Inner projections for a two-electron quantum dot

Two electrons in ℝ² have H = ½(p₁² + p₂² + r₁² + r₂²) + V in oscillator units, with V = 1/r at distance r. In effective atomic units that is ω = 1. E is the second level with relative angular momentum 5 (a triplet) and an unexcited centre of mass.

Bounds are rounded outwards (lower ones down, upper ones up). Gaps come from the printed numbers.

Write the state as f(r) times the free r⁵ exp(−r²/4). On f, H = 7 + K + V, and means ⟨…⟩ have the weight r¹¹ exp(−r²/2). Here Krᵏ = k rᵏ − k(k + 10) rᵏ⁻², so Kr = −11/r + r and Kr² = −24 + 2r². Its levels are 0, 2, 4, 6, … ⟨Krᵏ⟩ = 0 and ⟨r⟩ = μ = (693/256)√(π/2) ≈ 3.392761 give ⟨r⁻¹⟩ = (1/11)μ, ⟨r²⟩ = 12, ⟨r³⟩ = 13μ, ⟨r⁴⟩ = 168 and ⟨r⁵⟩ = 195μ.

Schwarz's inequality gives V ≥ |g⟩⟨g|/⟨g²/V⟩ for any g. Choosing g = (K − ε)f makes this weaker repulsion solvable: it lifts as many of K's levels above ε as the quadratic form G = ⟨fg⟩ + ⟨g²/V⟩ has negative directions. Try f = 1 − (1/12)r², with Kf = 2 − (1/6)r² and 1/V = r:
⟨f²⟩ = ⟨1 − (1/6)r² + (1/144)r⁴⟩ = 1 − 2 + 7/6 = 1/6
⟨rf²⟩ = ⟨r − (1/6)r³ + (1/144)r⁵⟩ = μ − (13/6)μ + (65/48)μ = (3/16)μ.
So G ≈ 0.636143(ε − 2)² − 0.166667(ε − 2), negative from 2.000 to 2.262. Hence E − 7 ≥ 2.261.

At ε = 2.292, one of two levels must be lifted:
f = 1 + 0.2183r − 0.1436r²
g = −2.4013/r + 1.1544 − 0.2820436r + 0.0419312r²
⟨fg⟩ ≈ −0.088872
⟨g²/V⟩ ≈ 0.088636.
G ≈ −0.000236 < 0, so E − 7 ≥ 2.292. Bazley's projection on 2, 3, 4, 8 and 16 of K's eigenfunctions gives 2.273, 2.2897, 2.2925, 2.293801 and 2.2938654.

Building f from the first n of 1, r, r², …, with Rayleigh–Ritz in the same, encloses E − 7. Gaps are relative to V's shift of this level, about 0.294.
n | lower | upper | gap | time
3 | 2.2927 | 2.2940 | 0.44% | 10 ms
4 | 2.2938625 | 2.2938682 | 0.0019% | 10 ms
6 | 2.2938679235 | 2.2938679255 | 6.8×10⁻⁷% | 20 ms
So 9.2938679235 ≤ E ≤ 9.2938679255.